Bounds on the spin states of a square-planar d⁶ complex

The cluster has seven orbitals and 10 electrons, with model parameters in eV:
- ion A: orbitals xz, yz, xy, z² and x²−y² at ε = −23.2, with x²−y² raised by 2; U = 6, J = 0.8
- ligand L: orbitals z² and x²−y² at ε = 0; no interaction
Each atom has Σ εᵢnᵢ + U Σ nᵢ↑nᵢ↓, plus Kanamori's (U − 5J/2)nᵢnⱼ − 2J Sᵢ·Sⱼ + J(c†ᵢ↑c†ᵢ↓cⱼ↓cⱼ↑ + h.c.) for each pair of its orbitals. The hopping −t Σσ (c†ᵢσ cⱼσ + h.c.) has t = 1.2 for A(z²)–L(z²); t = 2.04 for A(x²−y²)–L(x²−y²). Ligand orbitals are named after the d orbitals whose symmetry they share.

E(S) is this finite model's lowest energy with total spin S, measured from −77.6 eV, the rounded minimum without hopping. Which spin is lowest, and how much of the Hilbert space does a proof need?

Bounds are rounded outwards (lower ones down, upper ones up, after a tiny safety margin that can shift even round values). Unless stated otherwise, differences and percentages come from the printed numbers, and those marked ≤ are rounded up.

Write n(s) for an atom with n electrons and spin s. The atomic multiplets used below are
- A: 6(2) at −77.6; 6(1) at −75.853; 6(0) at −74.253 and −71.498; 7(3/2) at −73.6 and −71.6; 7(1/2) at −72.724 and −71.2; 8(1) at −66 and −64; 8(0) at −65.978, −64.4 and −62.4
- L: 0 for any filling

Sort the states of spin S into classes by the multiplet on each atom. If a state's parts have lengths xₖ, then ⟨H⟩ ≥ Σ fₖxₖ² − 2Σ τₖₗxₖxₗ, where fₖ is class k's atomic energy and τₖₗ, for l < k, is the norm of the hopping between two classes. So this comparison matrix's lowest eigenvalue bounds E(S) from below. H also conserves the parity of the electron count in each of {A(z²), L(z²)}, {A(x²−y²), L(x²−y²)}, A(xz), A(yz) and A(xy), so each parity sector can have its own matrix, and E(S) is at least the least of their bounds. Numerically a lowest state lies in (even, even, even, even, even) for S = 0, (odd, even, even, even, odd) for S = 1 and (odd, odd, odd, even, odd) for S = 2. There the matrix has 18 classes for S = 0, 13 classes for S = 1 and four classes for S = 2, of which the table lists the main ones.

class | A L | f | τ to earlier rows, S = 0 | τ to earlier rows, S = 1 | τ to earlier rows, S = 2 | x² at the bound, S = 2 | true weight
1 | 6(2) 4(0) | 0 | no such state | no such state | – | 0.856 | 0.856
2 | 6(1) 4(0) | 1.747 | no such state | – | no such state | – | –
3 | 6(0) 4(0) | 3.347 | – | no such state | no such state | – | –
4 | 7(3/2) 3(1/2) | 4 | no such state | 2.30 to 2 | 1.20 to 1 | 0.062 | 0.062
5 | 7(1/2) 3(1/2) | 4.876 | 1.46 to 3 | 1.19 to 2 | no such state | – | –
6 | 7(3/2) 3(1/2) | 6 | no such state | no such state | 2.04 to 1 | 0.079 | 0.079
7 | 6(0) 4(0) | 6.102 | 0.870 to 5 | no such state | no such state | – | –
8 | 7(1/2) 3(1/2) | 6.4 | 2.82 to 3 | 1.63 to 2 | no such state | – | –
9 | 8(1) 2(0) | 11.6 | no such state | 0.980 to 4, 1.40 to 5, 0.693 to 8 | no such state | – | –
10 | 8(1) 2(1) | 11.6 | 2.43 to 5, 1.27 to 8 | 0.693 to 4, 1.99 to 5, 0.980 to 8 | no such state | – | –
11 | 8(0) 2(0) | 11.622 | 1.69 to 5 | no such state | no such state | – | –
12 | 8(0) 2(0) | 13.2 | 1.40 to 5, 0.735 to 8 | no such state | no such state | – | –
13 | 8(1) 2(0) | 13.6 | no such state | 2.36 to 4, 0.158 to 5, 1.67 to 8 | no such state | – | –
14 | 8(0) 2(0) | 15.2 | 0.193 to 5, 2.88 to 8 | no such state | no such state | – | –
the rest | … | … | … | … | … | 0.003 | 0.003

With their entries unrounded, the whole matrices' lowest eigenvalues are at least 0.6560, −0.5760 and −0.9439. Next, keep all states below a cut in f. Alone they give an upper bound. Keeping their coupling to the rest, whose own block is replaced by floors from its comparison matrix, gives a lower bound. For S = 2 the cuts keep 4, 5, 17, 25 and 35 of 35 states. The last row is a verified diagonalization, and the others took 0.7 s in all.

method | E(0) | E(1) | E(2)
classes by charge alone | ≥ 0.022 | ≥ −0.833 | ≥ −1.182
classes by multiplet | ≥ 0.082 | ≥ −1.358 | ≥ −0.992
classes by multiplet and parity | ≥ 0.656 | ≥ −0.576 | ≥ −0.944
cut at 1 eV | ≥ 0.656 | ≥ −0.576 | [−0.944, 0.001]
cut at 3 eV | ≥ 0.656 | [−0.576, 1.747] | [−0.944, 0.001]
cut at 6 eV | [0.656, 2.467] | [−0.576, 0.098] | [−0.944, −0.332]
cut at 10 eV | [0.656, 1.198] | [−0.560, −0.208] | [−0.944, −0.897]
cut at 16 eV | [0.702, 0.743] | [−0.500, −0.491] | [−0.944, −0.943]
all states | [0.7113, 0.7114] | [−0.4993, −0.4992] | [−0.9439, −0.9438]

For S = 2 the multiplet bound in the sector shown is tight to 10⁻⁶ eV before rounding. Finer classes needn't help: for S = 1, splitting the charge classes by multiplet lowers the bound. The ground state is a quintet, and the triplet is 444.5 to 444.7 meV higher. Given its upper bound, the rows down to classes by charge alone already exclude the other spins shown.

With every hopping scaled, the bound by multiplet and parity and a numerical eigenvector give these brackets.

factor | E(0) | E(1) | E(2) | width/|E(2)|
0.25 | [3.1096, 3.1110] | [1.54582, 1.54663] | [−0.06532, −0.06531] | ≤0.02%
0.5 | [2.4990, 2.5072] | [1.0221, 1.0317] | [−0.25524, −0.25523] | ≤0.01%
1.5 | [−1.659, −1.505] | [−2.590, −2.376] | [−1.92376, −1.92375] | ≤0.01%
2 | [−4.259, −3.967] | [−4.848, −4.450] | [−3.08631, −3.08630] | ≤0.01%